Weighted Anderson clusters for a spin-(½, 5/2) Heisenberg strip with two sites and one pentagon per cell

Each cell n ∈ ℤ has spins aₙ and bₙ of lengths ½ and 5/2 (ħ = 1), and

H = Σₙ [aₙ·bₙ + aₙ·aₙ₊₁ + 0.5 bₙ·bₙ₊₂].

Bound the ground-state energy per cell, e, by sharing each coupling among its copies in a finite cluster, equally and then optimally.

Gaps come from the printed, rounded bounds.

If the translates of K add up to H, then e is at least K's lowest level. All bounds are verified and rounded outwards. On the consecutive sites b₁, a₂, b₂, a₃, b₃, a₄ (written b₁…a₄), equal shares give

K = (1/2) (a₂·b₂ + a₃·b₃ + a₂·a₃ + a₃·a₄ + b₁·b₃).

The lowest sectors of K begin at −5.855 for total spin 1 (24 multiplets), −6.116 for 2 (37), −5.907 for 3 (41) and −5.155 for 4 (36). So e ≥ −6.116.

The lowest multiplet has ⟨a₂·b₂⟩ = −1.72 and ⟨a₃·b₃⟩ = −1.44; ⟨a₂·a₃⟩ = −0.15 and ⟨a₃·a₄⟩ = −0.45. To first order, moving part of a positive coupling to a copy with a higher mean raises the level. Optimizing and rounding gives

K = 0.25 a₂·b₂ + 0.75 a₃·b₃ + 0.75 a₂·a₃ + 0.25 a₃·a₄ + 0.5 b₁·b₃.

The lowest sectors of K begin at −5.843 for total spin 1, −6.0385 for 2, −5.960 for 3 and −5.282 for 4. So e ≥ −6.039.

Matrix-product states of bond dimension χ give e ≤ −4.663 (χ = 2), −4.936 (χ = 4), −5.044 (χ = 8), −5.086 (χ = 16), −5.105 (χ = 32) and −5.111 (χ = 48). For 5 of the 7 clusters tried, picked by their results, the table has the lower bound with equal shares, that level's total spin, and the bound with optimized shares. A gap is the distance to −5.111 as a fraction of |e| ≈ 5.111.

cluster | spins | states | equal shares | total spin | gap | optimized | gap | time
b₁…b₃ | 5 | 864 | −6.067 | 5/2 | 19% | −6.055 | 18% | 0.04 s
a₁…b₃ | 6 | 1728 | −5.900 | 2 | 15% | −5.896 | 15% | 0.05 s
a₁…a₄ | 7 | 3456 | −5.928 | 3/2 | 16% | −5.892 | 15% | 0.1 s
a₁…b₄ | 8 | 20736 | −5.894 | 0 | 15% | −5.884 | 15% | 0.6 s
b₁…a₅ | 8 | 20736 | −5.927 | 1 | 16% | −5.890 | 15% | 0.6 s

So −5.884 ≤ e ≤ −5.111. The lower bound comes from the row a₁…b₄, whose shares are listed below.

On a₁…b₄, the rounded shares below, listed from left to right, prove e ≥ −5.884. At the optimum, some state of the lowest level gives all copies of a term one mean. The means are uncertified.

term | copies' means at equal shares | new shares | common mean at the optimum | trial state
aₙ·bₙ | −1.68, −1.70, −1.70, −1.68 | 0.17, 0.33, 0.33, 0.17 | −1.703 | −1.652
aₙ·aₙ₊₁ | −0.14, 0.03, −0.14 | 0.26, 0.48, 0.26 | −0.063 | −0.041
bₙ·bₙ₊₂ | −8.24, −8.24 | 0.25, 0.25 | −8.234 | −6.837

With coupling J on bₙ·bₙ₊₂, the cluster b₁…a₄ has these rounded best shares. The upper bounds use χ ≤ 16.

J | equal-share bound | shares of aₙ·bₙ | aₙ·aₙ₊₁ | e ≥ | e ≤
0.25 | −4.009 | 0.25, 0.75 | 0.75, 0.25 | −3.961 | −3.404
0.75 | −8.242 | 0.25, 0.75 | 0.75, 0.25 | −8.135 | −6.798
1 | −10.380 | 0.25, 0.75 | 0.75, 0.25 | −10.246 | −8.527
1.5 | −14.684 | 0.1, 0.9 | 0.7, 0.3 | −14.486 | −12.022